Four spinless fermions in a triple well, in one dimension

Four spinless fermions (ħ = m = 1) move in the continuum on the whole line, in the potential v(x) = −4 exp(−(x + 2)²) − 4.5 exp(−x²) − 4 exp(−(x − 2)²). They have the Rydberg-dressed repulsion w(r) = 1/[1 + (r/2)⁶]. E is the lowest level.

Bounds, including those on v and orbital energies, are rounded outwards (lower ones down, upper ones up); a tiny safety margin can shift even round values. Gaps come from the printed numbers.

Cutting the line at ±13 with Neumann conditions can only lower E, and v ≥ −0.001 outside. With one, two, three or four particles out there, their repulsion dropped and the rest bounded as below, the energy is at least −8.537 − 0.001 = −8.538, −6.518 − 2 × 0.001 = −6.520, −3.752 − 3 × 0.001 = −3.755 or −4 × 0.001 = −0.004. So a lower bound for |x| < 13 holds on the whole line, up to −8.538.

Inside the cuts, orbitals 1 to 6 have energies of at least −3.752, −3.149, −2.808, −1.689, −0.848, −0.142. Dropping w gives E ≥ −3.752 − 3.149 − 2.808 − 1.689 = −11.398.

A preliminary trial state gives E ≤ −8.74. Bazley's inequality w ≥ P[P(w + c)⁻¹P]⁻¹P − c holds for any projection P and shift c > 0. If P keeps the orbital products with energy under the cutoff −8.74 + 6c, all others stay at or above −8.74, and a finite matrix gives the bound. Projected singly, the pairs in the orbitals (1,2,3,4), even or odd under exchange, would trade means for harmonic means:
pair | number | ⟨w⟩ | 1/⟨1/(w + 0.1)⟩ − 0.1
(1,2) odd | 1 | 0.621 − 0.138 ≈ 0.483 | 0.238
(1,3) odd | 1 | 0.584 − 0.038 ≈ 0.546 | 0.332
(1,4) odd | 1 | 0.636 + 0.006 ≈ 0.642 | 0.345
(2,3) odd | 1 | 0.535 − 0.287 ≈ 0.248 | 0.066
(2,4) odd | 1 | 0.546 − 0.069 ≈ 0.477 | 0.174
(3,4) odd | 1 | 0.530 − 0.101 ≈ 0.429 | 0.126
First order is about −11.398 + 0.483 + 0.546 + 0.642 + 0.248 + 0.477 + 0.429 ≈ −8.573. The cutoff −8.14 keeps 29 states and gives −8.906. The best trial state's main configurations in the first eight orbitals have these uncertified weights.
orbitals | energy | in that matrix's lowest state | in the best trial state
(1,2,3,4) | −3.752 − 3.149 − 2.808 − 1.689 = −11.398 | 0.8521 | 0.8938
(1,2,3,6) | −3.752 − 3.149 − 2.808 − 0.142 = −9.851 | 0.1083 | 0.0643
(1,2,4,5) | −3.752 − 3.149 − 1.689 − 0.848 = −9.438 | 0.0332 | 0.0398
(1,4,5,6) | −3.752 − 1.689 − 0.848 − 0.142 = −6.431 | left out | 0.0002
all others | – | 0.0064 | 0.0019

Rayleigh–Ritz with walls at ±13 gives upper bounds, and gaps are relative to w's effect, 2.65.
c | cutoff | Neumann states | lower | upper | gap | time
0.1 | −8.14 | 29 | −8.91 | −8.73 | 6.8% | 0.14 s
0.3 | −6.94 | 76 | −8.775 | −8.740 | 1.3% | 0.19 s
0.7 | −4.54 | 468 | −8.755 | −8.743 | 0.45% | 0.48 s
1 | −2.74 | 1233 | −8.7502 | −8.7435 | 0.25% | 2.2 s
At the fixed cutoff −4.54, c = 0.035 gives −8.774, c = 0.35 gives −8.760, c = 0.7 gives −8.755 and c = 0.77 gives only the omitted states' −4.54 − 6 × 0.77 = −9.16. Altogether −8.7502 ≤ E ≤ −8.7435.

Other repulsions give:
w | E
0.1/[1 + (r/2)⁶] | [−11.11545, −11.11529]
0.25/[1 + (r/2)⁶] | [−10.70138, −10.70055]
0.5/[1 + (r/2)⁶] | [−10.0289, −10.0262]
1.5/[1 + (r/2)⁶] | [−8.022, −7.940]